Order of two Bloch levels at Γ in a body-centred tetragonal lattice with space group I4₁md

A particle in the infinite continuum has H = −∇² + V, with

V = −0.5 C₁ − 0.6 C₂ − 0.5 C₃
C₁ = cos x cos z − cos y sin z
C₂ = cos x sin z + cos y cos z
C₃ = cos 2x cos y sin z − cos x cos 2y cos z

The coordinates are the phases bᵢ·r of the conventional cell's reciprocal basis, so ∇² = ∂x² + ∂y² + 1.5∂z², with energies in units of ħ²b₁²/2m. Reciprocal vectors G = (h, j, l) have integer entries with h + j + l even, and |G|² = h² + j² + 1.5l².

At Bloch vector k = (0, 0, 0), sector A is even under (x, y, z) → (x, −y, z), and odd under (−x, y, z). Sector B is odd under (−x, y, z) and (−y, −x + π, z + π/2). Bound their lowest levels, E_A and E_B, and Δ = E_B − E_A.

Bounds are rounded outwards (lower ones down, upper ones up). Percentages and bounds on Δ come from the printed numbers.

Term by term V ≥ −(0.5×2 + 0.6×2 + 0.5×2) = −3.2, and subdividing the cell proves V ≥ v = −1.25.

Sector A has symmetrized waves of kinetic energy 2, 2.5, 2.5, …, of which 18 are needed.

function | kinetic energy t | mean square
f₁ = sin x cos y | 2 | 1/4
f₂ = sin x sin z | 2.5 | 1/4
f₃ = sin x cos z | 2.5 | 1/4
f₄ = sin 2x | 4 | 1/2
f₅ = sin 2x cos y sin z | 6.5 | 1/8
f₆ = sin 2x cos y cos z | 6.5 | 1/8
f₇ = sin x cos 2y sin z | 6.5 | 1/8
f₈ = sin x cos 2y cos z | 6.5 | 1/8
f₉ = sin x cos y sin 2z | 8 | 1/8
f₁₀ = sin x cos y cos 2z | 8 | 1/8
f₁₁ = sin 3x cos y | 10 | 1/4
f₁₂ = sin 2x sin 2z | 10 | 1/4
f₁₃ = sin 2x cos 2z | 10 | 1/4
f₁₄ = sin 3x sin z | 10.5 | 1/4
f₁₅ = sin 2x cos 2y sin 2z | 14 | 1/8
f₁₆ = sin 3x cos 2y sin z | 14.5 | 1/8
f₁₇ = sin 2x cos 3y cos z | 14.5 | 1/8
f₁₈ = sin 3x cos y cos 2z | 16 | 1/8

C₁f₁ = −(1/2) f₂ + (1/2) f₆ − (1/2) f₇
C₂f₁ = (1/2) f₃ + (1/2) f₅ + (1/2) f₈
C₃f₁ = −(1/4) f₂ − (1/4) f₆ − (1/4) f₇ + (1/4) f₁₄ + (1/4) f₁₆ − (1/4) f₁₇
Vf₁ = 0.375 f₂ − 0.3 f₃ − 0.3 f₅ − 0.125 f₆ + 0.375 f₇ − 0.3 f₈ − 0.125 f₁₄ − 0.125 f₁₆ + 0.125 f₁₇
C₁f₂ = −(1/2) f₁ + (1/2) f₁₀ + (1/4) f₁₂
C₂f₂ = (1/4) f₄ + (1/2) f₉ − (1/4) f₁₃
C₃f₂ = −(1/4) f₁ + (1/4) f₁₀ + (1/4) f₁₁ − (1/4) f₁₅ − (1/4) f₁₈
Vf₂ = 0.375 f₁ − 0.15 f₄ − 0.3 f₉ − 0.375 f₁₀ − 0.125 f₁₁ − 0.125 f₁₂ + 0.15 f₁₃ + 0.125 f₁₅ + 0.125 f₁₈

So f₁ has energy θ = 2, and squared couplings (after normalization) w₂ = 0.375² = 0.140625, w₃ = 0.3² = 0.09, w₅ = 0.3²/2 = 0.045, w₆ = 0.125²/2 = 0.0078125, w₇ = 0.375²/2 = 0.0703125, w₈ = 0.3²/2 = 0.045, w₁₄ = 0.125² = 0.015625, w₁₆ = 0.125²/2 = 0.0078125 and w₁₇ = 0.125²/2 = 0.0078125. Orthogonal to f₁ and f₂, H ≥ t + v ≥ 2.5 − 1.25 = 1.25. So E = 1.125 is a lower bound if the Schur complement of H − E on f₁ and f₂ is nonnegative. Each other function lowers that by at most the product of its couplings over t + v − E, which leaves 1/4 × [[a, b], [b, c]], with
a = 0.875 − 0.09/0.125 − 0.168125/4.125 − 0.015625/8.125 − 0.015625/12.125 ≥ 0.111
c = 1.375 − 0.045/1.625 − 0.1153125/5.625 − 0.05375/7.625 − 0.0078125/11.625 − 0.0078125/13.625 ≥ 1.3185
b = 0.375
As a > 0 and ac ≥ b², E_A ≥ 1.125. From above, f₁ + u f₂ has energy (2 + 0.75 u + 2.5 u²)/(1 + u²), and u = −0.54 gives E_A ≤ 1.800.

Sector B starts at t = 2, 6.5, 6.5, …, of which eleven are needed.

function | t | mean square
g₁ = sin x sin y | 2 | 1/4
g₂ = sin 2x sin y cos z − sin x sin 2y sin z | 6.5 | 1/4
g₃ = sin 2x sin y sin z + sin x sin 2y cos z | 6.5 | 1/4
g₄ = sin 3x sin y + sin x sin 3y | 10 | 1/2
g₅ = sin 2x sin 2y cos 2z | 14 | 1/8
g₆ = sin 2x sin 2y sin 2z | 14 | 1/8
g₇ = sin 3x sin 2y sin z − sin 2x sin 3y cos z | 14.5 | 1/4
g₈ = sin 3x sin y cos 2z − sin x sin 3y cos 2z | 16 | 1/4
g₉ = sin 3x sin y sin 2z − sin x sin 3y sin 2z | 16 | 1/4
g₁₀ = sin 3x sin 3y | 18 | 1/4
g₁₁ = sin 4x sin 2y sin 2z + sin 2x sin 4y sin 2z | 26 | 1/4

C₁g₁ = (1/2) g₂
C₂g₁ = (1/2) g₃
C₃g₁ = (1/4) g₂ + (1/4) g₇
Vg₁ = −0.375 g₂ − 0.3 g₃ − 0.125 g₇
C₁g₂ = (1/2) g₁ + (1/4) g₄ − (1/2) g₆ + (1/4) g₈
C₂g₂ = (1/2) g₅ + (1/4) g₉
C₃g₂ = (1/4) g₁ + (1/4) g₈ − (1/4) g₁₀ + (1/8) g₁₁
Vg₂ = −0.375 g₁ − 0.125 g₄ − 0.3 g₅ + 0.25 g₆ − 0.25 g₈ − 0.15 g₉ + 0.125 g₁₀ − 0.0625 g₁₁

Here θ = 2, and w₂ = 0.375² = 0.140625, w₃ = 0.3² = 0.09 and w₇ = 0.125² = 0.015625. Keeping g₁ and g₂, with E = 1.9404 below 6.5 − 1.25:
a = 0.0596 − 0.09/3.3096 − 0.015625/11.3096 ≥ 0.03102
c = 4.5596 − 0.03125/6.8096 − 0.07625/10.8096 − 0.085/12.8096 − 0.015625/14.8096 − (1/256)/22.8096 ≥ 4.54009
b = −0.375
As a > 0 and ac ≥ b², E_B ≥ 1.9404. From above, g₁ + u g₂ has energy (2 − 0.75 u + 6.5 u²)/(1 + u²), and u = 0.083 gives E_B ≤ 1.9690.

So far 0.1404 ≤ Δ ≤ 0.844, which already puts A lower. Now let P project on a sector's n functions of least kinetic energy, listed above or not. Ritz's upper bound ignores the rest. Schur's lower bound keeps the couplings to them, but lowers V to −1.25 among them. Aronszajn's lowers W = V + 1.25 ≥ 0 to WP(PWP)⁻¹PW, and also bounds the second level, which Temple's inequality needs.

sector | n | Ritz (upper) | Schur | Aronszajn | Temple | (upper − best lower)/splitting | time
A | 1 | 2.00 | 1.00 | 1.15 | no bound | 309% | 4 ms
A | 3 | 1.709 | 1.662 | 1.664 | 1.388 | 16% | 4 ms
A | 8 | 1.683 | 1.670 | 1.670 | 1.579 | 4.7% | 5 ms
A | 19 | 1.6735 | 1.6722 | 1.6722 | 1.6534 | 0.47% | 8 ms
A | 43 | 1.6723422 | 1.6723383 | 1.6723383 | 1.6722303 | 0.0014% | 45 ms
B | 1 | 2.000 | 1.929 | 1.932 | 1.924 | 25% | 4 ms
B | 3 | 1.9494 | 1.9476 | 1.9476 | 1.9452 | 0.65% | 5 ms
B | 8 | 1.947935 | 1.947833 | 1.947834 | 1.947633 | 0.037% | 4 ms
B | 21 | 1.94784215 | 1.94784195 | 1.94784196 | 1.94784103 | 6.9×10⁻⁵% | 6 ms

Hence 0.27549976 ≤ Δ ≤ 0.27550385, and A is lower. Among all the levels at this k (uncertified), E_A is shared by bands 2 and 3 and E_B is band 5.

First-order perturbation theory gives Δ = 0, missing the splitting. Second order gives 2 − 0.230625/0.5 − 0.168125/4.5 − 0.015625/8.5 − 0.015625/12.5 ≈ 1.49830 for A, which is provably too low, by about 63% of |Δ|. For B it gives 2 − 0.230625/4.5 − 0.015625/12.5 ≈ 1.94750, which is provably too low, by about 0.12% of |Δ|.

Against E_B ≈ 1.94784197 (from a more precise calculation), at n = 8 the Ritz value, 1.94793498, is 0.00009301 too high and the Schur bound, 1.94783339, is 0.00000858 too low. The omitted part of the state has mean kinetic energy 17 and mean potential −0.04 (uncertified), where the bound assumes −1.25. Giving every omitted function the least of their kinetic energies, 16, makes the Schur bound 1.94782811, which multiplies its error by 1.6. Using the floor −3.2 instead makes the Schur bound 1.94781584, which multiplies its error by 3.0.